Ground-state bootstrap of a chain of quartic oscillators

On the whole of ℝ⁴, with ħ = 1, H = ½(p_x² + p_y² + p_z² + p_w²) + V and
  V = 0.25(x⁴ + y⁴ + z⁴ + w⁴) + 0.25[(x − y)² + (y − z)² + (z − w)²] − 0.25x².
Bound the ground energy E₀ on both sides.

Bounds, including derived ones, are rounded outwards (lower ones down, upper ones up). Widths, growth factors and percentages come from the printed numbers, and keep two significant digits.

Expanded, V = 0.25x⁴ + 0.25y⁴ + 0.25z⁴ + 0.25w⁴ − 0.5xy + 0.5y² − 0.5yz + 0.5z² − 0.5zw + 0.25w². The ground state is invariant under (x, y, z, w) → (−x, −y, −z, −w). The partial derivatives of V are
  V_x = x³ − 0.5y
  V_y = y³ − 0.5x + y − 0.5z
  V_z = z³ − 0.5y + z − 0.5w
  V_w = w³ − 0.5z + 0.5w
Stationarity, ⟨[H, O]⟩ = 0, gives
  O = xp_x: ⟨p_x²⟩ = ⟨x⁴⟩ − 0.5⟨xy⟩
  O = yp_y: ⟨p_y²⟩ = ⟨y⁴⟩ − 0.5⟨xy⟩ + ⟨y²⟩ − 0.5⟨yz⟩
  O = zp_z: ⟨p_z²⟩ = ⟨z⁴⟩ − 0.5⟨yz⟩ + ⟨z²⟩ − 0.5⟨zw⟩
  O = wp_w: ⟨p_w²⟩ = ⟨w⁴⟩ − 0.5⟨zw⟩ + 0.5⟨w²⟩
  O = xp_y − yp_x: −⟨x³y⟩ + ⟨xy³⟩ − 0.5⟨x²⟩ + ⟨xy⟩ − 0.5⟨xz⟩ + 0.5⟨y²⟩ = 0
  O = xp_z − zp_x: −⟨x³z⟩ + ⟨xz³⟩ − 0.5⟨xy⟩ + ⟨xz⟩ − 0.5⟨xw⟩ + 0.5⟨yz⟩ = 0
So E₀ = ⟨ε⟩, with ε = 0.75x⁴ + 0.75y⁴ + 0.75z⁴ + 0.75w⁴ − xy + y² − yz + z² − zw + 0.5w².

Every state has ⟨O†O⟩ ≥ 0, and the ground state also has ⟨O†[H, O]⟩ ≥ 0, as O cannot lower its energy. For O = ∂_x + W, with a polynomial W, these are ⟨P⟩ ≥ 0 and ⟨N⟩ ≥ 0, where
  P = xV_x + W² − W_x, N = ½V_xx − 2WV_x + 0.5|∇W|², and likewise in the other variables.

From below:
  O = ∂_x + 0.8x − 0.3y: P₁ = x⁴ + 0.64x² − 0.98xy + 0.09y² − 0.8
  O = ∂_y − 0.3x + 1.2y − 0.2z: P₂ = y⁴ + 0.09x² − 1.22xy + 0.12xz + 2.44y² − 0.98yz + 0.04z² − 1.2
  O = ∂_z − 0.2y + 1.2z − 0.2w: P₃ = z⁴ + 0.04y² − 0.98yz + 0.08yw + 2.44z² − 0.98zw + 0.04w² − 1.2
  O = ∂_w − 0.2z + w: P₄ = w⁴ + 0.04z² − 0.9zw + 1.5w² − 1
  ε − 0.5P₁ − 0.5P₂ − 0.5P₃ − 0.5P₄ = 0.25x⁴ + 0.25y⁴ + 0.25z⁴ + 0.25w⁴ − 0.365x² + 0.1xy − 0.06xz − 0.285y² − 0.02yz − 0.04yw − 0.26z² − 0.06zw − 0.27w² + 2.1
This is 1.62 plus a sum of squares, whose exact Gram matrix has size 10.
Hence E₀ ≥ 1.62.

From above:
  O = ∂_x + 1.8x: N₅ = −3.6x⁴ + 1.5x² + 1.8xy + 1.62
  O = ∂_y + 1.8y: N₆ = −3.6y⁴ + 1.8xy − 2.1y² + 1.8yz + 2.12
  O = ∂_z + 1.7z: N₇ = −3.4z⁴ + 1.7yz − 1.9z² + 1.7zw + 1.945
  O = ∂_w + 1.7w: N₈ = −3.4w⁴ + 1.7zw − 0.2w² + 1.695
  −ε − 0.3N₅ − 0.3N₆ − 0.3N₇ − 0.3N₈ = 0.33x⁴ + 0.33y⁴ + 0.27z⁴ + 0.27w⁴ − 0.45x² − 0.08xy − 0.37y² − 0.05yz − 0.43z² − 0.02zw − 0.44w² − 2.214
This equals −2.95 + vᵀGv, where the positive pivots of G's Gaussian elimination show that it is a sum of squares:
  v = (w², zw, z², yz, y², xy, x², 1), G = [0.27, 0, −0.007, 0, 0, 0, 0, −0.22; 0, 0.014, 0, 0, 0, 0, 0, −0.01; −0.007, 0, 0.27, 0, −0.018, 0, 0, −0.215; 0, 0, 0, 0.036, 0, 0, 0, −0.025; 0, 0, −0.018, 0, 0.33, 0, −0.03, −0.185; 0, 0, 0, 0, 0, 0.06, 0, −0.04; 0, 0, 0, 0, −0.03, 0, 0.33, −0.225; −0.22, −0.01, −0.215, −0.025, −0.185, −0.04, −0.225, 0.736], pivots ≈ 0.27, 0.014, 0.27, 0.036, 0.33, 0.060, 0.33, 0.023
Hence E₀ ≤ 2.95.

Give weight 1 to x, y, z and w and weight 2 to each momentum. Both conditions, for all O up to a total weight, and stationarity, for products of two such O, form a semidefinite program in the moments. Its least and greatest ⟨H⟩ bound E₀, and its duals are checked exactly. The width between the bounds is relative to the zero-point energy, E₀ − min V ≈ 2.18.

constraints | free moments | lower | upper | width | seconds
⟨V⟩ with position moments only | 45 | −0.0355 | none | — | 0.03
weight 2, without ⟨O†[H, O]⟩ ≥ 0 | 39 | 1.75 | none | — | 0.04
weight 2 (19 operators) | 39 | 1.75 | 2.79 | 0.48 | 0.06
weight 3 (55 operators) | 143 | 2.1441 | 2.186 | 0.019 | 2

Trial states give E₀ ≤ 2.190 (Hartree product) and E₀ ≤ 2.1473 (15 oscillator states a variable). The bootstrap's upper bound passes the first at weight 3.

With constraints left out at weight 3, each bound's distance from the opposite end of the best interval, [2.1441, 2.1473], grows by the factor in brackets:

restriction | lower | upper
no O above weight 2 mixes three variables | 2.1441 (×1.0) | 2.186 (×1.0)
⟨O†[H, O]⟩ ≥ 0 only to weight 2, stationarity kept | 1.75 (×120) | 2.79 (×15)
no O of weight 3 acts on y | 2.065 (×26) | 2.31 (×4.0)
no O of weight 3 acts on z | 2.067 (×25) | 2.31 (×4.0)
no O of weight 3 acts on w | 2.049 (×31) | 2.34 (×4.7)

The same constraints bound other means. The further columns are uncertified.

mean of | certified at weight 3 | a loose optimum at weight 2, without ⟨O†[H, O]⟩ ≥ 0 | Hartree product state
x² | [0.448, 0.483] | 0.69 | 0.46
y² | [0.365, 0.379] | 0.48 | 0.35
z² | [0.364, 0.376] | 0.47 | 0.35
w² | [0.396, 0.412] | 0.53 | 0.40
xy | [0.060, 0.080] | 0.16 | 0 within 10⁻⁴
zw | [0.050, 0.062] | 0.11 | 0 within 10⁻⁴
yw | [0.005, 0.019] | 0.038 | 0 within 10⁻⁴
x⁴ | [0.591, 0.622] | 0.48 | 0.56
p_x² | [0.558, 0.584] | 0.39 | 0.56

O = x + 0.54y + 0.34z + 0.24w − 0.07x³ has zero mean, ⟨O[H, O]⟩ ≤ 0.6516 and ⟨O²⟩ ≥ 0.6377, so E₁ − E₀ ≤ 1.022 (diagonalization gives 0.947). A Gaussian with variances 0.44, 0.35, 0.35 and 0.39 gives E₀ ≤ 2.2095, above the best upper bound by 2.9% of the zero-point energy. The harmonic approximation min V + ½Σω, with min V ≈ −0.035 and ω ≈ 0.55, 0.82, 1.16, 1.44, gives 1.95, which is provably too low.